The three lowest ³D levels of C⁴⁺, with the repulsion screened at κ = 0.2

Two electrons move in continuous space around a fixed nucleus of charge 6. In atomic units,
H = p₁²/2 + p₂²/2 − 6/r₁ − 6/r₂ + exp(−0.2r₁₂)/r₁₂.
The ³D sector has L = 2, even parity and antisymmetry in the positions of 1 and 2. Its continuum starts at E∞ = −18, the 1s energy of C⁵⁺. Enclose its lowest levels E₁ ≤ E₂ ≤ E₃, relative to the binding energies Bₖ = E∞ − Eₖ, taking the bound on E₄ from a homotopy.

Bounds and the final ranges are rounded outwards (lower ends down, upper ends up), but Ritz values along the path to the nearest. Gaps, shortfalls and margins come from the printed numbers, unless stated otherwise.

The start. Dropping exp(−0.2r₁₂)/r₁₂ leaves the hydrogenic H(0), whose lowest ³D levels are at least −20.0000 (1s3d), −19.1250 (1s4d), −18.7200 (1s5d), −18.5000 (1s6d), −18.3674 (1s7d), −18.2813 (1s8d), −18.2223 (1s9d), −18.1800 (1s10d), −18.1488 (1s11d), −18.1250 (1s12d) and −18.1066 (1s13d).

The homotopy. H(t) = H(0) + t × exp(−0.2r₁₂)/r₁₂ increases with t, so a lower bound on a level holds for all later t. Each step picks a t at which level j is still under the known bound ρ on level j + 1, and bounds level j by Temple's inequality, Eⱼ ≥ ⟨H⟩ − σ²/(ρ − ⟨H⟩), for a function of 179 terms with variance σ². It starts from H(0)'s level 6, and rounds each bound down:
t | known | ⟨H(t)⟩ | σ² | new
1 | E₆ ≥ −18.2813 | −18.33039 | 2.67e-6 | E₅ ≥ −18.3305
1 | E₅ ≥ −18.3305 | −18.43428 | 5.62e-4 | E₄ ≥ −18.4397
So the index falls from 6 to 4, and that level's Ritz value at t = 1 is −18.4397.

The lowest Ritz values along the path, in the homotopy's space of 179 terms:
t | E₁ | E₂ | E₃ | E₄ | E₅
0 | −20.0000 | −19.1250 | −18.7200 | −18.5000 | −18.3673
0.25 | −19.8792 | −19.0693 | −18.6913 | −18.4839 | −18.3576
0.5 | −19.7646 | −19.0166 | −18.6640 | −18.4685 | −18.3482
0.75 | −19.6563 | −18.9667 | −18.6381 | −18.4537 | −18.3391
1 | −19.5540 | −18.9197 | −18.6136 | −18.4397 | −18.3304

Temple and Lehmann. Take the bound on E₄ as ρ = −18.4397. No level lies between E₃ and ρ, so (H − E₃)(H + 18.4397) ≥ 0. Any ψ with ⟨H⟩ < −18.4397 and variance σ² then gives E₃ ≥ ⟨H⟩ − σ²/(−18.4397 − ⟨H⟩). Temple's bound uses the third Rayleigh–Ritz function, and Lehmann's the function that maximizes the right-hand side, among
ψ = [w₂²P(Ω) + w₁w₂P(Ω − 2) + w₁²P(Ω − 4)] exp(−6r₁ − 1.3r₂) + [w₂²P(Ω − 2) + w₁w₂P(Ω − 3)] exp(−6r₁ − 6r₂) − (1 ↔ 2),
where wⱼ = xⱼ + iyⱼ, and each P(n) is any polynomial of degree n in r₁, r₂, r₁₂ (absent for n < 0). The table gives the Ritz upper bound, that function's variance, the two lower bounds, and the gap from Lehmann to Ritz.
Ω | terms | Ritz | σ² | Temple | Lehmann | gap/B₃ | seconds
1 | 4 | −1.10 | 111 | – | – | – | 0.04
2 | 12 | −18.498 | 0.239 | −22.6 | −18.93 | 0.70 | 0.1
3 | 28 | −18.605 | 0.0277 | −18.78 | −18.629 | 0.039 | 0.3
4 | 57 | −18.6132 | 0.00243 | −18.628 | −18.6145 | 0.0021 | 0.7
5 | 103 | −18.613587 | 1.02e-4 | −18.61418 | −18.613656 | 1.1e-4 | 2
6 | 171 | −18.6135978 | 3.55e-6 | −18.613619 | −18.6136022 | 7.2e-6 | 4
Up to Ω = 1 the Ritz value exceeds −18.4397, so no lower bound is given. Interval arithmetic certifies −18.6136022 ≤ E₃ ≤ −18.6135978, and the upper bound gives the scale B₃ ≈ 0.6136.

A certificate of 10 terms:
ψ = (1 + 0.0276r₁₂ − 0.393r₂² − 0.00388r₁r₂ + 0.00389r₁r₁₂ − 0.00861r₁₂² + 0.0761r₂³ + 0.000778r₁₂³) w₂² exp(−6r₁ − 1.3r₂) + (1.32r₂ + 0.79r₁₂) w₂² exp(−6r₁ − 6r₂) − (1 ↔ 2)
has ⟨H⟩ ≈ −18.6021 and σ² ≈ 0.00459. Subtracting 0.00459/0.1624 gives E₃ ≥ −18.631, which is 0.028 B₃ short of the upper bound. Refitting without each term in turn, with unrounded coefficients, multiplies the shortfall by 15, 1.2, 18, 1.0, 1.0, 1.2, 19, 1.1, 1.3, 1.4.

What mattered for E₃. With the space at Ω = 5 restricted in one way at a time, the unrounded bounds lie this far from the unrounded Ritz value at Ω = 6, in units of B₃:
restriction | terms | Ritz above | Lehmann below
full space | 103 | 1.7e-5 | 9.4e-5
without exp(−6r₁ − 6r₂) | 80 | 6.1e-5 | 0.0025
no r₁₂ in P | 46 | 1.0e-4 | 0.012
even powers of r₁₂ in P | 65 | 3.1e-5 | 0.0046
P linear in r₁₂ | 75 | 1.8e-5 | 5.6e-4
P quadratic in r₁₂ | 91 | 1.7e-5 | 1.4e-4
only the factor w₂² | 76 | 1.8e-5 | 2.9e-4

Level 2. The lower bound on E₃, rounded down, now serves as ρ = −18.614, with
ψ = [w₂²P(Ω) + w₁w₂P(Ω − 2) + w₁²P(Ω − 4)] exp(−6r₁ − 1.6r₂) + [w₂²P(Ω − 2) + w₁w₂P(Ω − 3)] exp(−6r₁ − 6r₂) − (1 ↔ 2).
Ω | terms | Ritz | σ² | Temple | Lehmann | gap/B₂ | seconds
1 | 4 | −18.808 | 0.151 | −19.59 | −19.56 | 0.82 | 0.05
2 | 12 | −18.9127 | 0.0234 | −18.992 | −18.936 | 0.025 | 0.2
3 | 28 | −18.919388 | 0.002265 | −18.9269 | −18.9215 | 0.0023 | 0.3
4 | 57 | −18.919646 | 1.25e-4 | −18.92006 | −18.91987 | 2.4e-4 | 0.7
5 | 103 | −18.919652 | 1.02e-5 | −18.919686 | −18.919672 | 2.2e-5 | 2
6 | 171 | −18.9196523 | 6.68e-7 | −18.9196545 | −18.9196539 | 1.7e-6 | 4
At Ω = 2, by the unrounded values, Lehmann gives up about 0.0037 in ⟨H⟩ to cut σ² from 0.0234 to 0.00788. So −18.9196539 ≤ E₂ ≤ −18.9196523, and the upper bound gives the scale B₂ ≈ 0.9197.

A certificate of 9 terms:
ψ = (1 − 0.21r₂ + 0.067r₁₂ − 0.013r₁r₂ + 0.014r₁r₁₂ − 0.023r₁₂² − 0.043r₂³ − 0.00024r₁r₁₂² + 0.0023r₁₂³) w₂² exp(−6r₁ − 1.6r₂) − (1 ↔ 2)
has ⟨H⟩ ≈ −18.91875 and σ² ≈ 0.00175. Subtracting 0.00175/0.30475 gives E₂ ≥ −18.9245, which is 0.0053 B₂ short of the upper bound. Refitted without each term in turn, the shortfall grows by factors of 29, 4.0, 2.3, 1.1, 1.1, 1.9, 100, 1.0, 1.5.

Where the slack in E₂ is. By quadrature, each range of the larger distance holds these shares of the Ritz function's probability and variance:
max(r₁, r₂) | probability at Ω = 5 | σ² at Ω = 2 | σ² at Ω = 5
below 0.08 | < 0.1% | 0.1% | 0.1%
0.08 to 0.6 | 0.3% | 55.4% | 38.1%
0.6 to 4 | 42.8% | 37.7% | 54.0%
4 to 10 | 56.9% | 6.8% | 7.5%
above 10 | < 0.1% | < 0.1% | 0.3%

Level 1. The lower bound on E₂, rounded down, now serves as ρ = −18.92, with
ψ = [w₂²P(Ω) + w₁w₂P(Ω − 2) + w₁²P(Ω − 4)] exp(−6r₁ − 2.2r₂) + [w₂²P(Ω − 2) + w₁w₂P(Ω − 3)] exp(−6r₁ − 6r₂) − (1 ↔ 2).
Ω | terms | Ritz | σ² | Temple | Lehmann | gap/B₁ | seconds
0 | 1 | −19.42 | 0.274 | −19.97 | −19.97 | 0.35 | 0.03
1 | 4 | −19.543 | 0.0356 | −19.601 | −19.573 | 0.019 | 0.03
2 | 12 | −19.5535 | 0.00414 | −19.5601 | −19.5559 | 0.0015 | 0.1
3 | 28 | −19.55397 | 3.00e-4 | −19.55445 | −19.55427 | 1.9e-4 | 0.2
4 | 57 | −19.553985 | 3.18e-5 | −19.554036 | −19.554024 | 2.5e-5 | 0.6
5 | 103 | −19.5539855 | 4.20e-6 | −19.5539922 | −19.5539904 | 3.2e-6 | 2
6 | 171 | −19.55398557 | 4.52e-7 | −19.55398629 | −19.55398613 | 3.6e-7 | 3
So −19.55398613 ≤ E₁ ≤ −19.55398557, and the upper bound gives the scale B₁ ≈ 1.554.

A certificate of 8 terms:
ψ = (1 + 0.7r₂ + 0.098r₁₂ − 0.1r₁r₂ + 0.099r₁r₁₂ − 0.02r₁₂² + 0.079r₂³) w₂² exp(−6r₁ − 2.2r₂) + (0.17) w₂² exp(−6r₁ − 6r₂) − (1 ↔ 2)
has ⟨H⟩ ≈ −19.55385 and σ² ≈ 0.00116. Subtracting 0.00116/0.63385 gives E₁ ≥ −19.5557, which is 0.0011 B₁ short of the upper bound. Refitted without each term in turn, the shortfall grows by factors of 40, 14, 3.2, 2.2, 2.2, 2.1, 5.3, 1.3.

Uncertified moments of three trial functions for E₁, where a cusp is the mean logarithmic slope of ψ at contact:
function | Ritz, Ω = 2 | Lehmann, Ω = 2 | Ritz, Ω = 6
⟨r₁⟩ = ⟨r₂⟩ | 1.154 | 1.129 | 1.161
⟨r₁₂⟩ | 2.076 | 2.025 | 2.089
⟨1/r₁₂⟩ | 0.5628 | 0.5748 | 0.5610
cusp in r₁ (Kato's value: −6) | −5.999 | −6.000 | −6.000

What the starting level buys:
start at t = 0 | steps in t | E₄ ≥ | margin over E₃'s upper bound, in B₃
E₄ ≥ −18.5 | none | −18.5 | 0.19
E₅ ≥ −18.3674 | 1 | −18.4398 | 0.28
E₆ ≥ −18.2813 | 1, 1 | −18.4397 | 0.28
E₇ ≥ −18.2223 | 1, 1, 1 | −18.4397 | 0.28
E₈ ≥ −18.18 | 1, 1, 1, 1 | −18.4397 | 0.28
E₉ ≥ −18.1488 | 1, 1, 1, 1, 1 | −18.4397 | 0.28
E₁₀ ≥ −18.125 | 1, 1, 1, 1, 1, 1 | −18.4397 | 0.28
E₁₁ ≥ −18.1066 | 1, 1, 1, 1, 1, 1, 1 | −18.4397 | 0.28

What follows. One unit of energy is about 27.211 eV, and the approximate values come from the lower ends. The last 2 columns show how far each lower bound falls short of the best upper one, divided by that level's scale.
k | Bₖ | ≈ Bₖ in eV | H(0) | Lehmann
1 | 1.55398557 to 1.55398613 | 42.3 | 0.29 | 3.6e-7
2 | 0.9196523 to 0.9196539 | 25.0 | 0.22 | 1.7e-6
3 | 0.6135978 to 0.6136022 | 16.7 | 0.17 | 7.2e-6
The fourth ³D level is bound by at most 0.44.